Exactly solvable pieces for the SU(3) Heisenberg model on the kagome lattice with fully connected hexagons, J = (1, 1, 1)

SU(3) spins, each with three colours, sit on the infinite kagome lattice with fully connected hexagons. Its 2D cell has three sites (A1 to A3), and A2(0,−1) is A2 shifted by (0,−1) cells. Each cell's 15 bonds form three symmetry classes:
class 1, J₁ = 1: A1–A2, A1–A2(0,−1), A1–A3, A1–A3(1,−1), A2–A3, A2–A3(1,0) (making a connected net)
class 2, J₂ = 1: A1–A2(−1,0), A1–A2(1,−1), A1–A3(1,0), A1–A3(0,−1), A2–A3(0,1), A2–A3(1,−1) (second neighbours, making separate nets)
class 3, J₃ = 1: A1–A1(1,0), A2–A2(1,−1), A3–A3(0,1) (diameters of the hexagons, making chains)
H = Σ J Pᵢⱼ counts each bond once, and Pᵢⱼ swaps two sites' colours. Bound the ground-state energy per site, e.

Decimal bounds are rounded outwards (lower ones down, upper ones up). Gaps and percentages come from the printed numbers.

Let pₖ be the mean of ⟨P⟩ over class k. The classes have 2, 2 and 1 bonds per site, so e = 2p₁ + 2p₂ + p₃. An operator inequality on a small piece, averaged over its symmetry copies, constrains p₁, p₂ and p₃ in any state. Minimizing e under such constraints gives a lower bound. A piece's sites are numbered as listed. The sum C of all swaps within a set equals Σ (column − row) over the boxes of its Young diagram, which has at most three rows, and subsets' diagrams combine by the Littlewood–Richardson rule. Diagrams are given by row lengths, in the order of the C terms.

Single bonds allow −1 ≤ p₁, p₂, p₃ ≤ 1, so e ≥ −5, with the optimum p = (−1, −1, −1).

Stars.
(a) On the ten-arm star {A1, A2, A3, A1(1,0), A1(−1,0), A2(−1,0), A2(0,−1), A3(1,0), A3(0,−1), A2(1,−1), A3(1,−1)}, P₁₂+P₁₃+P₁₄+P₁₅+P₁₆+P₁₇+P₁₈+P₁₉+P₁,₁₀+P₁,₁₁ = C(1…11) − C(2…11) has minimum −2, at [5,5,1] [5,5] (C = 13, 15), [6,4,1] [6,4] (C = 15, 17), [7,3,1] [7,3] (C = 19, 21) and others, and next −1. Its bonds 1–2, 1–3, 1–7, 1–11 (class 1), 1–6, 1–8, 1–9, 1–10 (class 2) and 1–4, 1–5 (class 3) give 4p₁ + 4p₂ + 2p₃ ≥ −2, which the last optimum's −10 violates.
By (a), e = (1/2)(4p₁ + 4p₂ + 2p₃) ≥ −1, now at p = (0, −1/2, 0).

Simplices.
(b) On the 5-site simplex {A1, A3, A1(−1,0), A2(−1,0), A3(0,−1)}, P₁₂+P₁₃+P₁₄+P₁₅+P₂₃+P₂₄+P₂₅+P₃₄+P₃₅+P₄₅ = C(1…5) has minimum −2, at [2,2,1], and next 0, at [3,1,1]. Its bonds 1–2, 2–4, 3–4, 3–5 (class 1), 1–4, 1–5, 2–3, 4–5 (class 2) and 1–3, 2–5 (class 3) give 4p₁ + 4p₂ + 2p₃ ≥ −2, which the last optimum's −2 just meets.
They gain nothing, as p = (0, −1/2, 0) still satisfies all 7 inequalities kept for these pieces. The others aren't listed here.

Complete multipartite pieces gain nothing, as p = (0, −1/2, 0) still satisfies all 22 inequalities kept for these pieces, which aren't listed here.

Pieces with weighted inner bonds.
(c) On the 5-site piece {A1, A1(−1,0), A2, A1(1,0), A2(1,−1)}, 3(P₁₂+P₁₃+P₁₄+P₁₅) + 2(P₃₄+P₃₅+P₄₅) = 3C(1…5) − 3C(2…5) + 2C(3…5) has minimum −6, at [2,2,1] [2,1,1] [1³] (C = −2, −2, −3), [2,2,1] [2,2] [2,1] (C = −2, 0, 0) and [3,1,1] [3,1] [2,1] (C = 0, 2, 0), and next 0. Its bonds 1–3, 4–5 (class 1), 1–5, 3–4 (class 2) and 1–2, 1–4, 3–5 (class 3), counted with their weights, give 5p₁ + 5p₂ + 8p₃ ≥ −6, which the last optimum's −5/2 satisfies.
(d) On the 7-site piece {A1, A1(1,0), A3(1,0), A2(1,−1), A1(−1,0), A2(−1,0), A3(0,−1)}, 3(P₁₂+P₁₃+P₁₄+P₁₅+P₁₆+P₁₇) + P₂₃+P₂₄+P₃₄+P₅₆+P₅₇+P₆₇ = 3C(1…7) − 3C(2…7) + C(5…7) + C(2…4) has minimum −6, at [3,2,2] [3,2,1] [2,1] [1³] (C = −1, 0, 0, −3), [3,3,1] [3,3] [2,1] [2,1] (C = 1, 3, 0, 0) and [4,2,1] [4,2] [2,1] [2,1] (C = 3, 5, 0, 0), up to swapping like groups of sites, and next −3. Its four class-1, six class-2 and two class-3 bonds, counted with their weights, give 4p₁ + 14p₂ + 6p₃ ≥ −6, which the last optimum's −7 violates.
(e) On the 7-site piece {A1, A2, A3, A1(1,0), A3(1,0), A2(1,−1), A3(1,−1)}, 7P₁₂ + 4(P₁₃+P₁₄+P₁₅+P₁₆+P₁₇+P₂₃+P₂₄+P₂₅+P₂₆+P₂₇) + P₄₅+P₄₆+P₄₇+P₅₆+P₅₇+P₆₇ = 4C(1…7) − 4C(3…7) + C(4…7) + 3C(1,2) has minimum −9, at [3,2,2] [3,1,1] [2,1,1] [1,1] (C = −1, 0, −2, −1), [4,2,1] [4,1] [3,1] [1,1] (C = 3, 5, 2, −1), [5,1,1] [5] [4] [1,1] (C = 7, 10, 6, −1) and others, and next −7. Its eight class-1, six class-2 and three class-3 bonds, counted with their weights, give 26p₁ + 18p₂ + 9p₃ ≥ −9, which the last optimum's −9 just meets.
By (c), (d) and (e), e = (8/823)(5p₁ + 5p₂ + 8p₃) + (44/823)(4p₁ + 14p₂ + 6p₃) + (55/823)(26p₁ + 18p₂ + 9p₃) ≥ −48/823 − 264/823 − 495/823 = −807/823, now at p = (−18/823, −120/823, −531/823).

Trial states give upper bounds.
A group of n sites, antisymmetrized in n colours, has P = −1 inside. Between groups of n and m sites with s colours in common, ⟨P⟩ = s/(nm).
Colour {A1, A1(−1,0)} with 1,2, {A2, A3(0,1)} with 2,3, {A3, A2(0,−1)} with 1,3, {A1(0,1), A3(1,1)} with 1,2, {A2(1,0), A3(1,0)} with 2,3 and {A1(1,1), A2(1,1)} with 1,3, and repeat by (2,0) and (0,2). Then p₁ = (2 × (−1) + 19 × 1/4 + 3 × 1/2)/24 = 17/96, p₂ = (3 × (−1) + 17 × 1/4 + 4 × 1/2)/24 = 13/96 and p₃ = (−1 + 10 × 1/4 + 1/2)/12 = 1/6, so e ≤ 19/24 < 0.7917.
Colour {A1, A3, A2(0,−1)} with 1,2,3, and repeat in every cell. Then p₁ = (2 × (−1) + 4 × 1/3)/6 = −1/9, p₂ = (−1 + 5 × 1/3)/6 = 1/9 and p₃ = 1/3, so e ≤ 1/3 < 0.3334.
Random colours have e = 5/3, and the second state gains 4/3 on that.

Each row keeps the pieces above it, except in the last column. Gaps run from the exact fractions above to the 1/3 of the second state, relative to that gain.
pieces added | inequalities kept for these pieces (the strongest for each left side) | e ≥ | gap | e ≥ from these and single bonds
single bonds | 6 | −5.0000 | 400% | −5.0000
stars | 21 | −1.0000 | 100% | −1.0000
simplices | 7 | −1.0000 | 100% | −1.0000
complete multipartite pieces | 22 | −1.0000 | 100% | −1.5000
pieces with weighted inner bonds | 326 | −0.9806 | 99% | −0.9806
The last column also rests on:
  3p₁ + 4p₂ + 2p₃ ≥ −3, from equal weights on the complete multipartite graph of 1 + 1 + 4 sites {A1, A2, A1(1,0), A3(1,0), A2(1,−1), A3(1,−1)}
  5p₁ + 4p₂ + 2p₃ ≥ −3, from equal weights on the complete multipartite graph of 1 + 1 + 5 sites {A1, A2, A3, A1(1,0), A3(1,0), A2(1,−1), A3(1,−1)}
  for simplices, e = (1/2)(4p₁ + 4p₂ + 2p₃) ≥ −1
  for complete multipartite pieces, e = (1/4)(3p₁ + 4p₂ + 2p₃) + (1/4)(5p₁ + 4p₂ + 2p₃) ≥ −3/4 − 3/4 = −3/2
Of the inequalities kept in all rows together, 369 aren't printed above, as no bound in the table needs them.

So −0.9806 ≤ e ≤ 0.3334. The second state leaves slack 26/3 in (c), 82/9 in (d) and 100/9 in (e). Multiplied by 8/823, 44/823 and 55/823, that is 6%, 37% and 57% of the gap of 3244/2469. With e ≤ 1/3, single bonds and the lettered inequalities force p₁ ≤ 0.934.

Varying J₃ alone also uses:
  4p₁ + 4p₂ ≥ −2, from equal weights on the eight-arm star {A1, A2, A3, A2(−1,0), A2(0,−1), A3(1,0), A3(0,−1), A2(1,−1), A3(1,−1)}
The bound is then a broken line:
J₃ | optimal p | e ≥
0 to 69/73 | (−3/46, −10/23, 4/69) | −1 + (4/69)J₃
69/73 to 2 | (−18/823, −120/823, −531/823) | −276/823 − (531/823)J₃